Two strictly correlated electrons in a nanocrystal of 14 cubes

In continuous space, the density ρ is constant on unit cubes, listed with their lowest corners: A (1,1,0) 0.8, B (2,0,1) 0.1, C (1,1,1) 0.2, D (2,1,1) 0.1, E (1,0,2) 0.1, F (2,0,2) 0.1, G (3,0,2) 0.05, H (0,1,2) 0.1, J (1,1,2) 0.1, K (2,1,2) 0.1, L (2,2,2) 0.1, M (3,2,2) 0.05, P (3,0,3) 0.05, Q (3,1,3) 0.05. Pairs at distance d repel with w = 1/d. V is the least mean repulsion of any plan, a joint distribution of the 2 positions with density ρ.

Bounds on V are rounded outwards (lower ones down, upper ones up). Gaps come from the printed numbers.

With ∫rρ = (3.8, 2.75, 3.1) and ∫r²ρ = 19.80, the mean d² of a pair is at most 2(19.80 − 31.61/2) = 7.99, which would need a fixed centre of mass. As w is falling and convex in d², V ≥ 0.353.

A plan on cell centres becomes a continuous one, with the same distances, when all particles slide together across their cells. This one gives V ≤ 0.470:
probability | cells | d² | repulsion, rounded
0.1 | AB | 3 | 0.577
0.1 | AD | 2 | 0.707
0.1 | AE | 5 | 0.447
0.1 | AF | 6 | 0.408
0.1 | AH | 5 | 0.447
0.1 | AJ | 4 | 0.500
0.1 | AK | 5 | 0.447
0.1 | AL | 6 | 0.408
0.05 | CG | 6 | 0.408
0.05 | CM | 6 | 0.408
0.05 | CP | 9 | 0.333
0.05 | CQ | 8 | 0.354

For a lower bound, take any plan and round each coordinate up or down at random, independently and without bias, to a mesh of spacing h. That adds a variance of h²/6 on average, so if w″ ≤ κ the repulsion rises by at most κh²/6 for each pair and axis, or κh²/2 in all. Lowering 1/d to (3c² − d²)/(2c³) for d < c makes κ = 2/c³. Whatever the plan, each cell's weight goes equally to its corners, giving node occupations m. So for any potential u on the nodes, the rounded plan costs at least the mesh bound, Σmu + min(repulsion − Σu), minimized over all their configurations. For h = 1 and c = 2.6, with an optimal u rounded:
y = 1, z = 0, x = 1, 2: m = 0.1, 0.1; u = 0.168, 0.195
y = 2, z = 0, x = 1, 2: m = 0.1, 0.1; u = 0.151, 0.18
y = 0, z = 1, x = 2, 3: m = 0.0125, 0.0125; u = 0.197, 0.124
y = 1, z = 1, x = 1, 2, 3: m = 0.125, 0.15, 0.025; u = 0.239, 0.282, 0.197
y = 2, z = 1, x = 1, 2, 3: m = 0.125, 0.1375, 0.0125; u = 0.224, 0.265, 0.18
y = 0, z = 2, x = 1, 2, 3, 4: m = 0.0125, 0.0375, 0.03125, 0.00625; u = 0.164, 0.192, 0.132, 0.066
y = 1, z = 2, x = 0, 1, 2, 3, 4: m = 0.0125, 0.0625, 0.1, 0.05625, 0.00625; u = 0.142, 0.249, 0.277, 0.205, 0.1
y = 2, z = 2, x = 0, 1, 2, 3, 4: m = 0.0125, 0.05, 0.075, 0.04375, 0.00625; u = 0.127, 0.232, 0.261, 0.188, 0.085
y = 3, z = 2, x = 2, 3, 4: m = 0.0125, 0.01875, 0.00625; u = 0.142, 0.117, 0.051
y = 0, z = 3, x = 1, 2, 3, 4: m = 0.0125, 0.025, 0.025, 0.0125; u = 0.091, 0.111, 0.087, 0.041
y = 1, z = 3, x = 0, 1, 2, 3, 4: m = 0.0125, 0.0375, 0.05, 0.04375, 0.01875; u = 0.091, 0.144, 0.159, 0.132, 0.061
y = 2, z = 3, x = 0, 1, 2, 3, 4: m = 0.0125, 0.025, 0.0375, 0.0375, 0.0125; u = 0.074, 0.13, 0.144, 0.117, 0.051
y = 3, z = 3, x = 2, 3, 4: m = 0.0125, 0.01875, 0.00625; u = 0.094, 0.072, 0.026
y = 0, z = 4, x = 3, 4: m = 0.00625, 0.00625; u = 0.025, 0
y = 1, z = 4, x = 3, 4: m = 0.0125, 0.0125; u = 0.057, 0.018
y = 2, z = 4, x = 3, 4: m = 0.00625, 0.00625; u = 0.042, 0.008
Rounded down, Σmu is 0.3806 and the minimum is −0.0235, with particles at (2, 1, 0) and (1, 2, 3).

Finer meshes, with upper bounds from sliding plans across cells of side h (the best of which stands for V in gap/V), give
h | nodes | c | mesh bound | κh²/2, rounded up | V ≥ | V ≤ | gap/V | time
1 | 52 | 2.6 | 0.357 | 0.057 | 0.300 | 0.470 | 42% | 0.02 s
1/2 | 239 | 2.4 | 0.384 | 0.019 | 0.365 | 0.418 | 13% | 0.08 s
1/3 | 646 | 2.3 | 0.3916 | 0.0092 | 0.3824 | 0.4078 | 6.3% | 0.5 s
1/4 | 1357 | 2.2 | 0.3953 | 0.0059 | 0.3894 | 0.4046 | 3.8% | 2 s

Averages over the finest plan (uncertified):
one electron in | its partner's position | distance
A, around (1.5, 1.5, 0.5) | (2.2, 1.3, 2.4) | 2.5
B, around (2.5, 0.5, 1.5) | (1.2, 1.9, 1.1) | 2.2
C, around (1.5, 1.5, 1.5) | (2.8, 1.2, 1.8) | 2.5
D, around (2.5, 1.5, 1.5) | (0.8, 1.3, 1.2) | 2.2
E, around (1.5, 0.5, 2.5) | (1.8, 1.8, 0.5) | 2.4
F, around (2.5, 0.5, 2.5) | (1.4, 1.8, 0.6) | 2.6
G, around (3.5, 0.5, 2.5) | (1.3, 1.6, 1.1) | 2.9
H, around (0.5, 1.5, 2.5) | (2.1, 1.3, 0.9) | 2.4
J, around (1.5, 1.5, 2.5) | (1.7, 1.4, 0.2) | 2.4
K, around (2.5, 1.5, 2.5) | (1.3, 1.4, 0.4) | 2.5
L, around (2.5, 2.5, 2.5) | (1.5, 1.1, 0.7) | 2.6
M, around (3.5, 2.5, 2.5) | (1.4, 1.2, 1.2) | 2.9
P, around (3.5, 0.5, 3.5) | (1.7, 1.6, 1.1) | 3.3
Q, around (3.5, 1.5, 3.5) | (1.6, 1.4, 0.9) | 3.2